How low can the lattice energy of rigid-ion MnMgO₂ be, over all crystal structures?

Ions are modelled as classical hard spheres with central point charges: Mn²⁺ of radius 0.85 Å, Mg²⁺ of radius 0.7 Å and O²⁻ of radius 1.4 Å. Two ions that don't overlap have the energy Z_i Z_j/r, with r in Å, so the unit is e²/(4πε₀ Å), about 14.4 eV. The radii only define a model, which needn't reproduce a real compound. Bound E₀, the infimum of the Ewald energy per formula unit over all periodic arrangements with the composition MnMgO₂, at any density and with any cell.

Bounds are rounded outwards (lower ones down, upper ones up), and the separate crystals' energies up. Gaps come from the printed bounds, as does the final percentage saved, which is rounded up.

Onsager spreads each charge over its ion's surface. By Newton's theorem no pair energy changes, and the total with the self-energies Z²/(2R) is a nonnegative field energy. So E₀ ≥ −(4/0.85 + 4/0.7 + 8/1.4)/2 ≈ −(4.7059 + 5.7143 + 5.7143)/2 ≥ −8.07. Shells of like sign may overlap, since that only lowers their repulsion. So the cations' shells can grow by δ if the anions' shrink by δ. The best δ solves 4/(0.85 + δ)² + 4/(0.7 + δ)² = 8/(1.4 − δ)², and δ = 0.32 gives E₀ ≥ −(4/1.17 + 4/1.02 + 8/1.08)/2 ≈ −(3.4188 + 3.9216 + 7.4074)/2 ≥ −7.374.

The contact distances are Mn–Mn 1.7, Mn–Mg 1.55, Mn–O 2.25, Mg–Mg 1.4, Mg–O 2.1, O–O 2.8, and the radius ratios are 0.61 and 0.50. Each structure type (or its antitype) below has its free parameters tuned within a range and is shrunk until ions touch. Only the nearest shells are listed.
type | O around Mn | O around Mg | touching, to 0.5% | volume (Å³) | E, at most
α-NaFeO₂ (c/a = 4.95) | 6 at 2.25, 2 at 3.67 | 6 at 2.11, 6 at 3.72 | Mn–O, Mg–O | 41.3 | −6.400
γ-LiFeO₂ (c/a = 1.94) | 6 at 2.25–2.26, 8 at 3.81 | 2 at 2.10, 4 at 2.25 | Mn–O, Mg–O | 44.2 | −6.283
chalcopyrite (c/a = 1.93) | 4 at 2.25, 8 at 4.06–4.08 | 4 at 2.10, 8 at 4.14–4.16 | Mn–O, Mg–O | 63.2 | −6.027
The first is R-3m (hexagonal axes) with a = 3.069 and c/a = 4.947, Mn at (0, 0, 0), Mg at (0, 0, 1/2), O at (0, 0, 0.242). Separate crystals, MnO (rock salt type, −3.1067) + MgO (rock salt type, −3.3286), give −6.435, which is lower.
The α-NaFeO₂ type lies 0.974 above the better smearing bound. No shells overlap in it, so all of that is field energy.

More generally, replace each pair energy by a smooth h_ij(r) that is no larger beyond contact. If the matrix of Fourier transforms ĥ_ij(k) is positive semidefinite, the sum of h over all pairs and self-pairs is a sum of squares over k, so E₀ ≥ −[h_MnMn(0) + h_MgMg(0) + 2h_OO(0)]/2. A semidefinite program takes h_ij as a Gaussian-smoothed pair energy plus a polynomial in r² times a Gaussian, and interval arithmetic verifies it. Its dual is the relaxed optimum, a set of neighbour shells (uncertified, and counted only above 0.02 neighbours) that no crystal need have. Gaps are relative to the best lattice energy found.
method | O touching Mn | O touching Mg | h_MnMn(0), h_MgMg(0), h_OO(0) | lower bound | gap | seconds (per Gaussian width)
ionic radii | – | – | 4.706, 5.714, 2.857 | −8.07 | 25% | –
shifted radii | – | – | 3.4188, 3.9216, 3.7037 | −7.374 | 15% | –
degree 3 | 6.99 | 8.88 | 3.112, 3.560, 3.342 | −6.678 | 3.8% | 1.4
degree 7 | 6.91 | 7.94 | 3.066, 3.512, 3.299 | −6.588 | 2.4% | 2.4
degree 15 | 6.86 | 7.81 | 3.059, 3.509, 3.295 | −6.579 | 2.2% | 3.9
degree 23 | 6.87 | 7.8 | 3.0583, 3.5085, 3.2948 | −6.579 | 2.2% | 7.6
So −6.579 ≤ E₀ ≤ −6.435.

nearest shells | relaxed optimum | α-NaFeO₂ type
Mn around Mn | 1.83 at 3.04, 8.7 at 4.31 | 6 at 3.07, 6 at 5.32
Mg around Mn | 7.22 at 2.84, 4.52 at 4.14 | 6 at 3.09, 6 at 4.35
O around Mn | 6.87 at 2.25, 19.9 at 4.26 | 6 at 2.25, 2 at 3.67
Mg around Mg | 4.02 at 2.64, 10 at 3.97 | 6 at 3.07, 6 at 5.32
O around Mg | 7.8 at 2.10, 22.5 at 4.07 | 6 at 2.11, 6 at 3.72
O around O | 10.3 at 2.81, 13.4 at 4.13 | 3 at 2.89, 6 at 3.07
Without the hard cores between like charges, the gap grows by less than a hundredth of itself.

So forming MnMgO₂ from the separate crystals above can save at most 2.3% of their lattice energy.